Proving Temple's hypothesis for ¹Σ⁺, ³Σ⁺ and ³Π in He₂H³⁺ (line with spacings R and 5R/4, R = 1.25 bohr)

Two electrons move in the continuum around fixed nuclei: He(1), He(2) and H lie on a line in that order, with spacings R and 5R/4, where R = 1.25. In atomic units Ĥ = h₁ + h₂ + 1/r₁₂, with h = −∇²/2 − 2/r_He(1) − 2/r_He(2) − 1/r_H. Energies omit the nuclear repulsion, 4/1.25 + 2/1.563 + 2/2.813 ≈ 5.191. The point group is C∞v, of whose rotations about the z axis only multiples of 45° are used to sort the states. In each of the sectors ¹Σ⁺ (totally symmetric), ³Σ⁺ and ³Π (transforming like x), the levels are E₀ ≤ E₁ ≤ …, with each multiplet counted once. How much repulsion must a bound on E₁ keep for Temple's inequality to bound E₀?

Bounds are rounded outwards (lower ones and ρ down, upper ones up). Gaps and widths come from the printed numbers, and the gaps are rounded up.

For a normalized ψ of K symmetrized correlated Gaussians, λ = ⟨Ĥ⟩ is an upper bound and r = (Ĥ − λ)ψ is the residual. If λ < ρ ≤ E₁, then (Ĥ − E₀)(Ĥ − ρ) ≥ 0, which gives Temple's E₀ ≥ λ − ‖r‖²/(ρ − λ). Even with half its kinetic energy, h is certified to stay above −6.7. So with T the electrons' kinetic energy and any s > 0, Ĥ + c ≥ (T + s)/2 for c = 13.4 + s/2. Dividing the product by Ĥ + c discounts the residual's short wavelengths, and gives the weighted bound E₀ ≥ λ − μ(ρ + c)/(ρ − λ) for a certified μ ≥ 2⟨r|(T + s)⁻¹|r⟩. Both norms are rounded up far enough to cover the rounding of λ.

The states of h below −0.59 are counted by the eigenvalues above 1 of its Birman–Schwinger kernel. Expanding that in 1950 Sturmians, with a bound on the rest, shows that eigenvalue number 31 is at most 0.983, so there are only 30: 10×σ + 6×π + 3×δ + φ. Gaussian orbitals |i⟩ approximate those, and 4×σ + 2×π more, marked °, allow for correlation. Bounds on their residuals prove h ≥ Σ eᵢ|i⟩⟨i| − 0.59(1 − P), where P projects on all 38. These are the main ones used below, with their radius about the centre of charge, their mean inverse distance from each kind of centre (which shows where they sit) and their e:

orbital | √⟨r²⟩ | ⟨1/r_He(1)⟩ | ⟨1/r_He(2)⟩ | ⟨1/r_H⟩ | e
1σ | 0.917 | 1.35 | 1.68 | 0.52 | −4.475
2σ | 1.24 | 1.56 | 1.27 | 0.56 | −3.307
3σ | 1.97 | 0.50 | 0.81 | 1.18 | −2.115
1π | 1.66 | 0.68 | 0.76 | 0.46 | −2.059
4σ | 2.3 | 0.63 | 0.53 | 0.46 | −1.586
2π | 2.4 | 0.51 | 0.51 | 0.48 | −1.352
5σ | 2.8 | 0.57 | 0.52 | 0.34 | −1.324
3π | 3.5 | 0.37 | 0.41 | 0.30 | −1.063
6σ | 3.8 | 0.30 | 0.43 | 0.44 | −1.020
4π | 3.6 | 0.34 | 0.33 | 0.36 | −0.824
5π | 4.7 | 0.29 | 0.29 | 0.27 | −0.757
9σ | 5.1 | 0.31 | 0.29 | 0.21 | −0.742
10σ | 6.4 | 0.20 | 0.26 | 0.25 | −0.615
7π° | 2.7 | 0.96 | 0.70 | 0.40 | −0.277
13σ° | 2.9 | 0.96 | 0.76 | 0.70 | −0.163
14σ° | 2.7 | 0.65 | 2.04 | 0.58 | 0.029

Without repulsion a configuration has its bare energy, the sum of its e. A state with an electron outside P is only known to lie above −4.475 − 0.59 = −5.065, a ceiling on every bound from these orbitals. Bazley's projection restores part of the repulsion: by Cauchy–Schwarz, 1/r₁₂ is at least the operator that is (Q r₁₂ Q)⁻¹ on a set Q of configurations and 0 elsewhere, so that replacement lowers every level. A bound is set either by an eigenvalue of the matrix inside Q or by something left outside. Q starts from the lowest two configurations. Each later step adds the lowest one outside if that holds the bound down, and otherwise the one that gains most at that step. The first few give a certificate: with their bare energies D on a diagonal and a rounded matrix M ≥ Q r₁₂ Q, completing squares in D + M⁻¹ − x leaves as many negative ones as there are eigenvalues below x. That is done with the exact M⁻¹ and shown rounded, without terms under 0.0005, and rounding M and x can leave it a little below the table's row for the same configurations. The conclusions use each table's last row, and not these short certificates. Each table also shows how far below λ the two bounds on E₀ fall with that ρ, rounded up.

¹Σ⁺ has 14·15/2 (σ⊗σ) + 8·9/2 (π⊗π) + 3·4/2 (δ⊗δ) + 1·2/2 (φ⊗φ) = 148 configurations. With K = 256 (40 s), λ = −7.8732106, ‖r‖² = 0.113, s = 2, c = 14.4 and μ = 4.27×10⁻⁶.

added to Q | its bare energy | ρ set by | ρ | ρ − λ | Temple gap | weighted gap
nothing |  | 1σ 2σ | −7.782 | 0.0912106 | 1.24 | 0.0003099
(1σ)² | −4.475 − 4.475 = −8.950 | 1σ 2σ | −7.782 | 0.0912106 | 1.24 | 0.0003099
1σ 2σ | −4.475 − 3.307 = −7.782 | Q's matrix | −6.821 | 1.0522106 | 0.108 | 0.0000308
1σ 5σ | −4.475 − 1.324 = −5.799 | Q's matrix | −6.806 | 1.0672106 | 0.106 | 0.0000304
2σ 4σ | −3.307 − 1.586 = −4.893 | Q's matrix | −6.797 | 1.0762106 | 0.105 | 0.0000302
1σ 13σ° | −4.475 − 0.163 = −4.638 | Q's matrix | −6.790 | 1.0832106 | 0.105 | 0.0000300
1σ 9σ | −4.475 − 0.742 = −5.217 | Q's matrix | −6.783 | 1.0902106 | 0.104 | 0.0000299
all 148 |  | Q's matrix | −6.699 | 1.1742106 | 0.0963 | 0.0000281

Dropping the repulsion already gives ρ > λ. For the first three, with x = −6.807:

rows of M | rows of M⁻¹, to four decimals | diagonal of D + M⁻¹ − x
1.122  −0.036  0.050 | 0.8928  0.0274  −0.0145 | −1.2502
−0.036  1.043  −0.245 | 0.0274  0.9811  0.0911 | 0.0061
0.050  −0.245  2.623 | −0.0145  0.0911  0.3900 | 1.3980

The quadratic form is about 1.398(v₃ − 0.010v₁ + 0.065v₂)² − 1.250(v₁ − 0.023v₂)² + 0.0008v₂². Outside Q nothing is below (2σ)² at −6.614, so E₁ ≥ −6.807, against the table's −6.806.

³Σ⁺ has 14·13/2 (σ⊗σ) + 8·7/2 (π⊗π) + 3·2/2 (δ⊗δ) = 122 configurations. With K = 256 (43 s), λ = −7.0916956, ‖r‖² = 0.120, s = 2, c = 14.4 and μ = 5.32×10⁻⁶.

added to Q | its bare energy | ρ set by | ρ | ρ − λ | Temple gap | weighted gap
nothing |  | 1σ 3σ | −6.590 | 0.5016956 | 0.240 | 0.0000829
1σ 2σ | −4.475 − 3.307 = −7.782 | 1σ 3σ | −6.590 | 0.5016956 | 0.240 | 0.0000829
1σ 3σ | −4.475 − 2.115 = −6.590 | Q's matrix | −6.126 | 0.9656956 | 0.125 | 0.0000456
1σ 6σ | −4.475 − 1.020 = −5.495 | Q's matrix | −6.117 | 0.9746956 | 0.124 | 0.0000453
2σ 3σ | −3.307 − 2.115 = −5.422 | Q's matrix | −6.111 | 0.9806956 | 0.123 | 0.0000450
1σ 14σ° | −4.475 + 0.029 = −4.446 | Q's matrix | −6.105 | 0.9866956 | 0.122 | 0.0000448
1σ 10σ | −4.475 − 0.615 = −5.090 | Q's matrix | −6.100 | 0.9916956 | 0.122 | 0.0000446
all 122 |  | Q's matrix | −6.085 | 1.0066956 | 0.120 | 0.0000440

Dropping the repulsion already gives ρ > λ. For the first three, with x = −6.118:

rows of M | rows of M⁻¹, to four decimals | diagonal of D + M⁻¹ − x
1.620  −0.171  −0.043 | 0.6231  0.0517  0.0134 | −1.0409
−0.171  2.184  −0.471 | 0.0517  0.4747  0.0591 | 0.0027
−0.043  −0.471  3.818 | 0.0134  0.0591  0.2694 | 0.8924

The quadratic form is about −1.041(v₁ − 0.050v₂ − 0.013v₃)² + 0.893(v₃ + 0.067v₂)² + 0.0012v₂². Outside Q nothing is below 1σ 4σ at −6.061, so E₁ ≥ −6.118, against the table's −6.117.

³Π has 14·8 (σ⊗π) + 8·3 (π⊗δ) + 3·1 (δ⊗φ) = 139 configurations. With K = 256 (61 s), λ = −5.924303, ‖r‖² = 0.0913, s = 5, c = 15.9 and μ = 2.49×10⁻⁵. This ψ also reaches ³Φ, which Bazley's bound puts above −5.065.

added to Q | its bare energy | ρ set by | ρ | ρ − λ | Temple gap | weighted gap
nothing |  | 1σ 2π | −5.827 | 0.097303 | 0.939 | 0.002578
1σ 1π | −4.475 − 2.059 = −6.534 | 1σ 2π | −5.827 | 0.097303 | 0.939 | 0.002578
1σ 2π | −4.475 − 1.352 = −5.827 | 1σ 3π | −5.538 | 0.386303 | 0.237 | 0.000668
1σ 3π | −4.475 − 1.063 = −5.538 | Q's matrix | −5.415 | 0.509303 | 0.180 | 0.000513
1σ 5π | −4.475 − 0.757 = −5.232 | Q's matrix | −5.408 | 0.516303 | 0.177 | 0.000507
1σ 7π° | −4.475 − 0.277 = −4.752 | Q's matrix | −5.401 | 0.523303 | 0.175 | 0.000500
2σ 4π | −3.307 − 0.824 = −4.131 | Q's matrix | −5.399 | 0.525303 | 0.174 | 0.000498
all 139 |  | Q's matrix | −5.391 | 0.533303 | 0.172 | 0.000491

Dropping the repulsion already gives ρ > λ. For the first three, with x = −5.415:

rows of M | rows of M⁻¹, to four decimals | diagonal of D + M⁻¹ − x
1.824  −0.094  −0.426 | 0.5658  0.0183  0.0710 | −0.5532
−0.094  2.432  0.122 | 0.0183  0.4125  −0.0127 | 0.0005
−0.426  0.122  3.361 | 0.0710  −0.0127  0.3070 | 0.1840

The quadratic form is about −0.553(v₁ − 0.033v₂ − 0.128v₃)² + 0.193(v₃ − 0.053v₂)² + 0.0006v₂². Outside Q nothing is below 2σ 1π at −5.366, so E₁ ≥ −5.415.

Below, E₀ is enclosed by λ and the smallest gap. Separate Ritz calculations bound E₁ from above. The width of E₀'s enclosure is given relative to the ionization energy (the ion's ground energy, from a separate trial function, less this level's upper bound: −4.472 + 7.873 = 3.401 for ¹Σ⁺, −4.472 + 7.091 = 2.619 for ³Σ⁺, −4.472 + 5.924 = 1.452 for ³Π).

sector | leading configurations of E₀ → E₁ (uncertified) | E₀ | width | E₁ | E₁ − E₀
¹Σ⁺ | (1σ)² (96%) → 1σ 2σ (89%) | [−7.8732387, −7.8732106] | 0.00083% | [−6.699, −6.617] | [1.174, 1.257]
³Σ⁺ | 1σ 2σ (99%) → 1σ 3σ (97%) | [−7.0917396, −7.0916956] | 0.0017% | [−6.085, −6.071] | [1.006, 1.021]
³Π | 1σ 1π (97%) → 1σ 2π (93%) | [−5.924794, −5.924303] | 0.034% | [−5.391, −5.374] | [0.533, 0.551]

The second Ritz value of ψ's Gaussians, −5.368 in ³Π, is above E₁ and would be a false ρ. The lowest triplet is ³Σ⁺, as the same methods give ³Π ≥ −5.924794, ³Δ ≥ −5.257 and at least −5.065 in every other sector.